Which types of cubic operator raise the lower bound

Example 1: the radical cation of thionyl fluoride, in the valence orbitals of 6-31G

F₂OS⁺, the radical cation of thionyl fluoride (SMILES O=S(F)F, with its heavy atoms numbered from the left). Its nuclei are fixed at these points, in Å:
O −1.43 −0.286 0
S −0.165 0.334 0
F3 0.782 −0.17 1.197
F4 0.782 −0.17 −1.197
We keep 25 electrons in 16 localized ROHF/6-31G valence orbitals of the doublet, freeze 16 core electrons and leave out everything beyond the span of the intrinsic atomic orbitals (built on a minimal ANO-RCC basis). Filled in Hartree–Fock: 1 = sp(O), 2 = pz(O), 3 = σ(O–S), 4 = sp(S), 5 = σ(S–F3), 6 = σ(S–F4), 7 = s(F3), 8 = p(F3), 9 = p′(F3), 10 = s(F4), 11 = p(F4), 12 = p′(F4). Half filled: 13 = p(O). Empty: 14 = σ*(O–S), 15 = σ*(S–F3), 16 = σ*(S–F4).

H is the Hamiltonian in these orbitals, defined by its integrals rounded to doubles, and E₀ is its lowest doublet energy, in this finite basis and not the continuum. Energies are in millihartree, measured from the Hartree–Fock energy, rounded to −670.47521 hartree. Hartree–Fock means the solution that our iterations reach, which need not be the lowest. Bounds are proved, rounding errors included, and other numbers are only computed. The bounds are rounded outwards, and the windows between them come from the printed numbers, as do percentages. A solve can stop short of its optimum, usually by under 0.1 millihartree, so two solves of the same program can differ slightly.

A lower bound L comes from a semidefinite program that writes H − L as a sum of squares, plus terms that vanish at this electron number and spin. The P, Q and G conditions supply the squares O†O in which O is a sum of terms a_p a_q (P), of terms a†_p a†_q (Q), or of terms a†_p a_q and a constant (G). The T2′ condition supplies (C + u)†(C + u) + (C + v)(C + v)†, whose three-body parts cancel. Here C is a sum of cubic terms a†_p a_q a_r, and u and v are sums of single annihilators. We take the state with S_z = S, and use the terms of T2′ that change S_z by ½. The dual program minimizes the energy over one- and two-electron density matrices that give the vanishing terms a zero mean and no allowed square a negative one. No real state need have these relaxed density matrices. A square's mean is a quadratic form in its coefficients, so each condition says that this form's matrix has no negative eigenvalue. To write it, we normal-order the terms with respect to Hartree–Fock, and count distinct products of spin-orbital operators as orthonormal.

An upper bound comes from a trial state, for which we try two or more choices of orbitals and starting point, suggested by a rough solve with T2′, and keep the most promising. Apart from the bound, we compute the state's second-order perturbation correction, from a random sample of its terms if there are too many to sum.

A selected-CI trial state of about 340,000 determinants in natural orbitals gives E₀ ≤ −139.5, and second-order perturbation theory would lower its energy by less than 0.01. P, Q and G give E₀ ≥ −165.4, so the window between the bounds is 25.9 wide.

The whole T2′ matrix has rows for 16³ = 4096 index triples pqr. It gives E₀ ≥ −141.1, a window of 1.6. We now build it up by type, with u and v ranging over all orbitals. We sort the orbitals into classes: n = 1, 2, 4, 7–12 (filled, on one atom); f = 3, 5, 6 (other filled); h = 13 (half filled); e = 14–16 (empty). A pattern such as e†ne stands for the terms a†_p a_q a_r with p in e, one of q and r in n and the other in e, and ∗ is any orbital. Each round tries adding each of several patterns, and keeps the one that gains most per new triple. We stop after 11 rounds, or sooner if we have 94% of the whole matrix's gain or fewer than three candidates.

Before trying a change, we find the lowest and the fifth-lowest eigenvalue of the enlarged T2′ matrix at the present relaxed density matrices, in thousandths. A negative eigenvalue is a violation, and any above −0.05 is shown as 0.

We consider the patterns with at most one ∗. A round's candidates are those that hold under 45% of all triples and would add something, counting as one any that would add the same triples. If that makes 20 or more, we cut them down to those that would add at least 10% to our triples, or at least 2% of all triples. If there are more than twelve candidates, we make a quick estimate of the lowest eigenvalue with each, and try the seven with the lowest ratio of that to (new triples)^0.6, and four others at random.

Round 1. We try 11 of the 65 candidates.
pattern | new triples | lowest eigenvalue | fifth
n†nf | 486 | 0 | 0
n†e∗ | 783 | −3.6 | −1.6
f†hh | 3 | 0 | 0
f†e∗ | 261 | −2.2 | −0.2
e†f∗ | 261 | −0.6 | 0
e†hh | 3 | 0 | 0
e†e∗ | 261 | −2.2 | −0.8
∗†nn | 1296 | −0.8 | 0
∗†ne | 864 | −1.7 | −0.8
∗†fe | 288 | −0.7 | 0
∗†ee | 144 | −4.5 | −0.1
Gains (here and below, from the unrounded bounds), largest first: n†e∗ 1.0, ∗†ee 0.91, f†e∗ 0.18, ∗†ne 0.18, e†e∗ 0.07, n†nf 0.00, f†hh 0.00, e†f∗ 0.00, e†hh 0.00, ∗†nn 0.00, ∗†fe 0.00.
We add ∗†ee, which makes 144 triples and gives E₀ ≥ −164.5, a window of 25.0.

Round 2, with ∗†ee. We try 11 of the 53 candidates.
pattern | new triples | lowest eigenvalue | fifth
n†nn | 729 | −1.8 | −0.4
n†he | 54 | −3.5 | −1.6
f†nf | 162 | −0.6 | −0.1
f†fe | 54 | −1.7 | −0.3
f†he | 18 | −2.1 | −0.3
f†h∗ | 93 | −2.5 | −0.4
h†h∗ | 31 | −1.4 | −0.4
∗†nf | 864 | −2.8 | −1.5
∗†fe | 288 | −4.8 | −3.6
∗†hh | 16 | −0.6 | 0
∗†he | 96 | −6.8 | −3.0
Gains, largest first: ∗†he 3.1, ∗†fe 2.3, n†he 1.0, ∗†nf 0.93, n†nn 0.48, f†h∗ 0.47, f†fe 0.39, h†h∗ 0.38, f†he 0.36, f†nf 0.16, ∗†hh 0.10.
We add ∗†he, which makes 240 triples and gives E₀ ≥ −161.4, a window of 21.9.

Round 3, with ∗†ee and ∗†he. We try 11 of the 44 candidates.
pattern | new triples | lowest eigenvalue | fifth
n†f∗ | 783 | −4.6 | −3.2
n†e∗ | 648 | −6.2 | −4.2
f†fe | 54 | −1.5 | −0.9
f†e∗ | 216 | −4.4 | −2.4
h†h∗ | 25 | −1.2 | −0.3
e†nn | 243 | −0.6 | −0.1
e†n∗ | 621 | −6.4 | −2.4
e†f∗ | 261 | −5.6 | −2.0
e†e∗ | 216 | −3.8 | −2.4
∗†nn | 1296 | −2.5 | −1.1
∗†fe | 288 | −4.5 | −3.8
Gains, largest first: n†e∗ 4.9, ∗†fe 3.3, n†f∗ 3.1, f†e∗ 2.2, e†e∗ 1.4, e†n∗ 1.2, e†f∗ 1.1, ∗†nn 1.0, f†fe 0.69, h†h∗ 0.33, e†nn 0.07.
We add h†h∗, which makes 265 triples and gives E₀ ≥ −161.1, a window of 21.6.

Round 4, with ∗†ee, ∗†he and h†h∗. We try 11 of the 43 candidates.
pattern | new triples | lowest eigenvalue | fifth
f†nh | 54 | −0.9 | −0.2
f†n∗ | 621 | −3.8 | −2.2
f†fe | 54 | −1.7 | −1.1
f†e∗ | 216 | −4.5 | −2.5
h†e∗ | 72 | −1.9 | −0.7
e†nn | 243 | −1.0 | −0.1
e†n∗ | 621 | −8.4 | −2.1
e†f∗ | 261 | −5.7 | −2.6
e†e∗ | 216 | −3.9 | −2.5
∗†ne | 864 | −7.7 | −4.6
∗†fe | 288 | −4.8 | −3.9
Gains, largest first: ∗†ne 5.9, ∗†fe 3.6, f†e∗ 2.4, e†n∗ 1.7, f†n∗ 1.6, e†e∗ 1.4, e†f∗ 1.2, f†fe 0.75, h†e∗ 0.52, f†nh 0.21, e†nn 0.08.
We add f†fe, which makes 319 triples and gives E₀ ≥ −160.3, a window of 20.8.

Round 5, with ∗†ee, ∗†he, h†h∗ and f†fe. We try 11 of the 39 candidates.
pattern | new triples | lowest eigenvalue | fifth
n†nf | 486 | −2.4 | −1.4
f†nn | 243 | −1.2 | −0.4
f†ne | 162 | −4.1 | −1.8
f†n∗ | 621 | −5.7 | −2.3
h†ne | 54 | −2.6 | −0.9
h†n∗ | 189 | −3.5 | −1.5
h†e∗ | 72 | −2.8 | −1.8
e†nn | 243 | −4.7 | −1.2
e†n∗ | 621 | −11.7 | −4.0
e†f∗ | 261 | −5.4 | −3.4
∗†ne | 864 | −9.5 | −6.0
Gains, largest first: ∗†ne 8.9, e†n∗ 4.4, f†n∗ 3.0, f†ne 1.7, e†f∗ 1.7, n†nf 1.3, h†n∗ 1.1, h†e∗ 0.85, e†nn 0.75, h†ne 0.60, f†nn 0.25.
We add h†e∗, which makes 391 triples and gives E₀ ≥ −159.5, a window of 20.0.

Round 6, with ∗†ee, ∗†he, h†h∗, f†fe and h†e∗. We try 11 of the 37 candidates.
pattern | new triples | lowest eigenvalue | fifth
n†nf | 486 | −2.3 | −1.5
n†fe | 162 | −3.4 | −2.7
n†e∗ | 648 | −7.2 | −5.3
f†ne | 162 | −3.8 | −1.5
f†f∗ | 207 | −1.8 | −0.9
e†nn | 243 | −4.3 | −1.1
e†n∗ | 621 | −10.6 | −4.0
e†f∗ | 261 | −5.5 | −3.0
e†e∗ | 216 | −3.2 | −2.3
∗†nh | 270 | −3.1 | −1.3
∗†fe | 216 | −4.0 | −3.2
Gains, largest first: n†e∗ 7.8, e†n∗ 4.9, ∗†fe 2.9, n†fe 2.3, f†ne 2.0, e†f∗ 2.0, e†e∗ 1.7, n†nf 1.6, ∗†nh 1.5, e†nn 1.1, f†f∗ 0.75.
We add n†fe, which makes 553 triples and gives E₀ ≥ −157.1, a window of 17.6.

Round 7, with ∗†ee, ∗†he, h†h∗, f†fe, h†e∗ and n†fe. We try 11 of the 29 candidates.
pattern | new triples | lowest eigenvalue | fifth
n†nf | 486 | −2.1 | −1.2
n†ne | 486 | −5.5 | −3.9
f†ne | 162 | −3.3 | −1.6
f†n∗ | 621 | −4.2 | −2.2
h†n∗ | 135 | −1.6 | −0.7
e†nn | 243 | −3.8 | −1.2
e†nf | 162 | −2.1 | −1.3
e†n∗ | 621 | −9.6 | −3.7
e†f∗ | 261 | −4.5 | −2.9
∗†nn | 1296 | −5.6 | −2.4
∗†ne | 810 | −7.1 | −5.2
Gains, largest first: ∗†ne 7.8, n†ne 5.5, e†n∗ 4.8, f†n∗ 3.5, ∗†nn 3.0, f†ne 2.3, e†f∗ 2.2, n†nf 1.5, e†nn 1.2, e†nf 1.1, h†n∗ 0.66.
We add f†ne, which makes 715 triples and gives E₀ ≥ −154.9, a window of 15.4.

Round 8, with ∗†ee, ∗†he, h†h∗, f†fe, h†e∗, n†fe and f†ne. We try 11 of the 27 candidates.
pattern | new triples | lowest eigenvalue | fifth
n†ne | 486 | −5.1 | −3.5
f†n∗ | 459 | −1.5 | −1.0
f†f∗ | 207 | −1.4 | −0.6
e†nn | 243 | −3.3 | −1.3
e†nf | 162 | −1.2 | −0.7
e†n∗ | 621 | −8.0 | −3.7
e†f∗ | 261 | −3.8 | −2.2
e†h∗ | 75 | −1.3 | −0.6
e†e∗ | 216 | −2.1 | −1.6
∗†ne | 648 | −5.6 | −4.2
∗†fh | 90 | −1.5 | −0.9
Gains, largest first: ∗†ne 5.5, n†ne 4.5, e†n∗ 4.4, e†f∗ 1.9, e†e∗ 1.7, e†nn 1.5, f†n∗ 1.2, f†f∗ 0.82, ∗†fh 0.79, e†nf 0.74, e†h∗ 0.54.
We add n†ne, which makes 1201 triples and gives E₀ ≥ −150.4, a window of 10.9.

Round 9, with ∗†ee, ∗†he, h†h∗, f†fe, h†e∗, n†fe, f†ne and n†ne. We try 11 of the 21 candidates.
pattern | new triples | lowest eigenvalue | fifth
n†nh | 162 | −1.9 | −0.8
n†h∗ | 225 | −2.2 | −1.2
f†nf | 162 | −0.7 | −0.4
f†n∗ | 459 | −1.4 | −0.8
e†nn | 243 | −2.2 | −1.3
e†n∗ | 621 | −6.0 | −3.2
e†f∗ | 261 | −3.6 | −2.0
∗†nn | 1296 | −3.1 | −1.7
∗†nf | 864 | −1.8 | −1.5
∗†nh | 270 | −2.5 | −1.0
∗†fh | 90 | −1.7 | −0.7
Gains, largest first: e†n∗ 3.7, ∗†nn 2.5, e†f∗ 2.1, ∗†nf 2.1, n†h∗ 1.6, ∗†nh 1.5, e†nn 1.3, f†n∗ 1.2, n†nh 1.0, ∗†fh 0.99, f†nf 0.50.
We add ∗†fh, which makes 1291 triples and gives E₀ ≥ −149.4, a window of 9.9.

Round 10, with ∗†ee, ∗†he, h†h∗, f†fe, h†e∗, n†fe, f†ne, n†ne and ∗†fh. We try 11 of the 20 candidates.
pattern | new triples | lowest eigenvalue | fifth
n†nh | 162 | −1.7 | −0.7
n†h∗ | 171 | −1.8 | −0.7
f†f∗ | 189 | −0.8 | −0.3
h†n∗ | 135 | −0.8 | −0.4
e†nn | 243 | −2.4 | −1.3
e†n∗ | 621 | −6.4 | −3.0
e†f∗ | 243 | −2.6 | −1.4
e†e∗ | 216 | −1.6 | −1.0
∗†nn | 1296 | −3.2 | −1.7
∗†nf | 864 | −1.6 | −1.4
∗†nh | 270 | −2.4 | −1.0
Gains, largest first: e†n∗ 3.7, ∗†nn 2.5, ∗†nf 2.2, e†e∗ 1.7, e†f∗ 1.7, ∗†nh 1.6, e†nn 1.4, n†h∗ 1.1, n†nh 1.0, h†n∗ 0.63, f†f∗ 0.57.
We add e†e∗, which makes 1507 triples and gives E₀ ≥ −147.8, a window of 8.3.

Round 11, with ∗†ee, ∗†he, h†h∗, f†fe, h†e∗, n†fe, f†ne, n†ne, ∗†fh and e†e∗. We try 11 of the 18 candidates.
pattern | new triples | lowest eigenvalue | fifth
n†nf | 486 | −1.4 | −0.8
n†nh | 162 | −1.6 | −0.6
n†f∗ | 567 | −1.7 | −1.0
n†h∗ | 171 | −1.7 | −0.7
f†nf | 162 | −0.5 | −0.3
f†f∗ | 189 | −0.6 | −0.3
e†nn | 243 | −2.1 | −0.8
e†n∗ | 459 | −4.6 | −1.6
e†f∗ | 189 | −1.9 | −0.7
∗†nf | 864 | −1.8 | −1.4
∗†nh | 270 | −2.3 | −0.8
Gains, largest first: e†n∗ 2.5, ∗†nf 2.0, ∗†nh 1.5, n†f∗ 1.4, e†nn 1.2, n†nf 1.1, e†f∗ 1.1, n†h∗ 1.0, n†nh 0.96, f†f∗ 0.60, f†nf 0.44.
We add n†nh, which makes 1669 triples and gives E₀ ≥ −146.8, a window of 7.3.

So 41% of the triples gain 18.6 of the possible 24.3, or 77%.

Example 2: TiH(SH)₂ (doublet), in the valence orbitals of 6-31G

The definitions and methods carry over from above, with every symbol now referring to this example.

TiH(SH)₂, trigonal planar at the metal. Its nuclei are fixed at these points, in Å:
Ti −0.005 0.673 0
H2 −0.137 2.398 0
S3 0.084 −0.493 −2.026
H4 −1.223 −0.71 −2.228
S5 0.084 −0.493 2.026
H6 −1.223 −0.71 2.228
We keep 19 electrons in 17 localized ROHF/6-31G valence orbitals of the doublet, freeze 38 core electrons and leave out everything beyond the span of the intrinsic atomic orbitals (built on a minimal ANO-RCC basis, with no 4p shell on Ti). Filled in Hartree–Fock: 1 = σ(Ti–H2), 2 = σ(Ti–S3), 3 = σ(Ti–S5), 4 = sp(S3), 5 = p(S3), 6 = σ(S3–H4), 7 = sp(S5), 8 = p(S5), 9 = σ(S5–H6). Half filled: 10 = d(Ti). Empty: 11 = d′(Ti), 12 = dxy(Ti), 13 = d′′(Ti), 14 = sd(Ti), 15 = σ*(Ti–H2), 16 = σ*(S3–H4), 17 = σ*(S5–H6).

Energies are in millihartree, measured from the Hartree–Fock energy, rounded to −1645.09765 hartree.

A selected-CI trial state of about 500,000 determinants in natural orbitals gives E₀ ≤ −83.4, and second-order perturbation theory would lower its energy by 0.12. P, Q and G give E₀ ≥ −108.8, so the window between the bounds is 25.4 wide.

The whole T2′ matrix has rows for 17³ = 4913 index triples pqr. It gives E₀ ≥ −85.1, a window of 1.7. We now build it up by type, with u and v ranging over all orbitals. We sort the orbitals into classes: d = 10–13 (valence d); f = 1–9 (filled); e = 14–17 (other empty). A pattern such as e†de stands for the terms a†_p a_q a_r with p in e, one of q and r in d and the other in e.

We consider the patterns with a class for every index.

Round 1. We try 11 of the 18 candidates.
pattern | new triples | lowest eigenvalue | fifth
d†de | 128 | 0 | 0
d†fe | 288 | −3.3 | −2.2
d†ee | 64 | 0 | 0
f†dd | 144 | 0 | 0
f†df | 648 | −3.4 | −2.5
f†ff | 729 | −2.7 | −2.1
f†fe | 648 | −4.4 | −2.6
e†de | 128 | −1.3 | −0.6
e†ff | 324 | −4.8 | −0.2
e†fe | 288 | −3.7 | −3.2
e†ee | 64 | −0.7 | 0
Gains (here and below, from the unrounded bounds), largest first: f†fe 1.0, e†fe 0.63, e†ff 0.34, d†fe 0.28, f†df 0.26, f†ff 0.11, e†de 0.01, d†de 0.00, d†ee 0.00, f†dd 0.00, e†ee 0.00.
We add e†fe, which makes 288 triples and gives E₀ ≥ −108.2, a window of 24.8.

Round 2, with e†fe. We try 11 of the 17 candidates.
pattern | new triples | lowest eigenvalue | fifth
d†dd | 64 | −2.7 | −0.5
d†de | 128 | −2.7 | −1.7
d†ee | 64 | −1.6 | −0.6
f†dd | 144 | −2.5 | −0.6
f†ff | 729 | −4.4 | −3.1
f†fe | 648 | −4.7 | −2.5
f†ee | 144 | −5.5 | −3.1
e†df | 288 | −2.9 | −2.1
e†de | 128 | −2.7 | −2.2
e†ff | 324 | −6.1 | −2.0
e†ee | 64 | −2.1 | −1.2
Gains, largest first: f†fe 1.5, f†ff 1.4, e†ff 0.65, e†df 0.60, f†ee 0.57, d†de 0.27, d†dd 0.20, e†de 0.16, f†dd 0.15, e†ee 0.09, d†ee 0.06.
We add f†ee, which makes 432 triples and gives E₀ ≥ −107.6, a window of 24.2.

Round 3, with e†fe and f†ee. We try 11 of the 16 candidates.
pattern | new triples | lowest eigenvalue | fifth
d†dd | 64 | −3.5 | −1.3
d†df | 288 | −8.9 | −6.6
d†de | 128 | −3.2 | −1.9
d†ff | 324 | −1.2 | −0.1
f†dd | 144 | −3.3 | −1.8
f†de | 288 | −4.3 | −2.1
f†ff | 729 | −9.8 | −5.1
f†fe | 648 | −4.6 | −2.6
e†df | 288 | −5.0 | −2.8
e†de | 128 | −2.7 | −2.1
e†ff | 324 | −5.2 | −2.1
Gains, largest first: f†ff 3.3, f†fe 1.8, d†df 1.5, f†de 1.5, e†df 1.3, e†ff 0.64, d†de 0.44, f†dd 0.39, d†dd 0.35, e†de 0.24, d†ff 0.05.
We add d†dd, which makes 496 triples and gives E₀ ≥ −107.3, a window of 23.9.

Round 4, with e†fe, f†ee and d†dd. We try 11 of the 15 candidates.
pattern | new triples | lowest eigenvalue | fifth
d†df | 288 | −8.1 | −6.3
d†de | 128 | −3.8 | −1.8
d†ff | 324 | −2.5 | −1.2
d†fe | 288 | −3.7 | −3.1
d†ee | 64 | −1.2 | −0.5
f†dd | 144 | −3.7 | −2.1
f†ff | 729 | −9.3 | −4.8
e†dd | 64 | −1.0 | −0.4
e†df | 288 | −4.8 | −3.2
e†ff | 324 | −5.5 | −2.1
e†ee | 64 | −2.0 | −1.1
Gains, largest first: f†ff 3.5, d†df 1.7, e†df 1.5, d†fe 1.2, e†ff 0.74, d†de 0.66, f†dd 0.66, e†ee 0.21, d†ff 0.15, d†ee 0.12, e†dd 0.10.
We add d†df, which makes 784 triples and gives E₀ ≥ −105.5, a window of 22.1.

Round 5, with e†fe, f†ee, d†dd and d†df. We try 11 of the 14 candidates.
pattern | new triples | lowest eigenvalue | fifth
d†de | 128 | −2.9 | −2.0
d†ff | 324 | −2.5 | −1.3
d†fe | 288 | −4.4 | −3.9
d†ee | 64 | −1.8 | −0.8
f†dd | 144 | −3.8 | −1.8
f†de | 288 | −3.8 | −2.7
f†fe | 648 | −6.5 | −3.5
e†dd | 64 | −1.5 | −0.5
e†de | 128 | −2.5 | −1.7
e†ff | 324 | −7.6 | −4.0
e†ee | 64 | −3.6 | −1.6
Gains, largest first: f†fe 3.1, d†fe 2.2, f†de 2.0, e†ff 1.3, d†de 0.86, f†dd 0.58, e†ee 0.49, e†de 0.43, d†ee 0.31, d†ff 0.26, e†dd 0.14.
We add e†ee, which makes 848 triples and gives E₀ ≥ −105.0, a window of 21.6.

Round 6, with e†fe, f†ee, d†dd, d†df and e†ee. We try 11 of the 13 candidates.
pattern | new triples | lowest eigenvalue | fifth
d†de | 128 | −2.6 | −1.3
d†fe | 288 | −4.4 | −3.8
d†ee | 64 | −1.7 | −0.8
f†dd | 144 | −3.6 | −1.7
f†df | 648 | −5.1 | −3.0
f†de | 288 | −4.5 | −2.8
f†ff | 729 | −5.8 | −3.8
f†fe | 648 | −5.4 | −2.9
e†df | 288 | −3.2 | −1.8
e†de | 128 | −2.7 | −1.6
e†ff | 324 | −6.2 | −4.2
Gains, largest first: f†ff 3.9, f†fe 3.3, d†fe 2.3, f†de 2.2, f†df 1.9, e†ff 1.9, e†df 1.4, d†de 0.95, f†dd 0.60, e†de 0.52, d†ee 0.33.
We add d†fe, which makes 1136 triples and gives E₀ ≥ −102.7, a window of 19.3.

Round 7, with e†fe, f†ee, d†dd, d†df, e†ee and d†fe.
pattern | new triples | lowest eigenvalue | fifth
d†de | 128 | −2.7 | −1.5
d†ff | 324 | −4.2 | −1.8
d†ee | 64 | −1.7 | −0.8
f†dd | 144 | −3.4 | −1.5
f†df | 648 | −3.9 | −2.2
f†de | 288 | −4.7 | −2.8
f†ff | 729 | −5.4 | −3.6
f†fe | 648 | −5.1 | −3.2
e†dd | 64 | −1.3 | −0.4
e†df | 288 | −3.0 | −1.3
e†de | 128 | −1.9 | −0.9
e†ff | 324 | −6.6 | −4.3
Gains, largest first: f†ff 4.2, f†fe 3.3, f†de 2.4, e†ff 1.8, f†df 1.6, e†df 1.2, d†de 0.93, d†ff 0.85, f†dd 0.53, e†de 0.45, d†ee 0.29, e†dd 0.15.
We add f†de, which makes 1424 triples and gives E₀ ≥ −100.4, a window of 17.0.

Round 8, with e†fe, f†ee, d†dd, d†df, e†ee, d†fe and f†de.
pattern | new triples | lowest eigenvalue | fifth
d†de | 128 | −4.1 | −1.8
d†ff | 324 | −3.3 | −1.3
d†ee | 64 | −1.8 | −1.0
f†dd | 144 | −4.8 | −1.7
f†df | 648 | −4.9 | −2.7
f†ff | 729 | −4.7 | −4.4
f†fe | 648 | −5.0 | −3.1
e†dd | 64 | −1.8 | −0.5
e†df | 288 | −3.2 | −1.2
e†de | 128 | −2.3 | −1.3
e†ff | 324 | −6.2 | −4.2
Gains, largest first: f†ff 4.3, f†fe 4.2, f†df 1.8, e†ff 1.7, d†de 1.6, e†df 1.1, f†dd 1.0, d†ff 0.72, e†de 0.62, d†ee 0.39, e†dd 0.20.
We add d†de, which makes 1552 triples and gives E₀ ≥ −98.8, a window of 15.4.

Round 9, with e†fe, f†ee, d†dd, d†df, e†ee, d†fe, f†de and d†de.
pattern | new triples | lowest eigenvalue | fifth
d†ff | 324 | −2.3 | −1.4
d†ee | 64 | −2.0 | −1.1
f†dd | 144 | −4.6 | −1.9
f†df | 648 | −3.6 | −2.6
f†ff | 729 | −4.7 | −4.0
f†fe | 648 | −3.6 | −2.5
e†dd | 64 | −1.1 | −0.5
e†df | 288 | −3.4 | −1.2
e†de | 128 | −2.3 | −1.3
e†ff | 324 | −5.3 | −3.3
Gains, largest first: f†ff 4.7, f†fe 3.3, f†df 1.8, e†ff 1.8, f†dd 1.1, e†df 1.1, e†de 0.67, d†ff 0.64, d†ee 0.51, e†dd 0.24.
We add d†ee, which makes 1616 triples and gives E₀ ≥ −98.3, a window of 14.9.

Round 10, with e†fe, f†ee, d†dd, d†df, e†ee, d†fe, f†de, d†de and d†ee.
pattern | new triples | lowest eigenvalue | fifth
d†ff | 324 | −2.2 | −1.2
f†dd | 144 | −4.4 | −1.8
f†df | 648 | −3.7 | −2.5
f†ff | 729 | −4.8 | −3.9
f†fe | 648 | −3.6 | −2.4
e†dd | 64 | −0.7 | −0.3
e†df | 288 | −1.5 | −0.8
e†de | 128 | −1.9 | −1.2
e†ff | 324 | −5.1 | −3.7
Gains, largest first: f†ff 4.7, f†fe 3.4, e†ff 1.9, f†df 1.8, f†dd 1.1, e†df 0.91, e†de 0.67, d†ff 0.64, e†dd 0.25.
We add f†dd, which makes 1760 triples and gives E₀ ≥ −97.1, a window of 13.7.

Round 11, with e†fe, f†ee, d†dd, d†df, e†ee, d†fe, f†de, d†de, d†ee and f†dd.
pattern | new triples | lowest eigenvalue | fifth
d†ff | 324 | −1.9 | −0.8
f†df | 648 | −3.9 | −3.0
f†ff | 729 | −4.6 | −3.8
f†fe | 648 | −3.6 | −2.5
e†dd | 64 | −0.9 | −0.6
e†df | 288 | −1.5 | −0.8
e†de | 128 | −2.0 | −1.6
e†ff | 324 | −5.1 | −3.7
Gains, largest first: f†ff 4.5, f†fe 3.8, f†df 1.9, e†ff 1.9, e†de 0.88, e†df 0.72, d†ff 0.54, e†dd 0.27.
We add e†de, which makes 1888 triples and gives E₀ ≥ −96.3, a window of 12.9.

So 38% of the triples gain 12.5 of the possible 23.7, or 53%.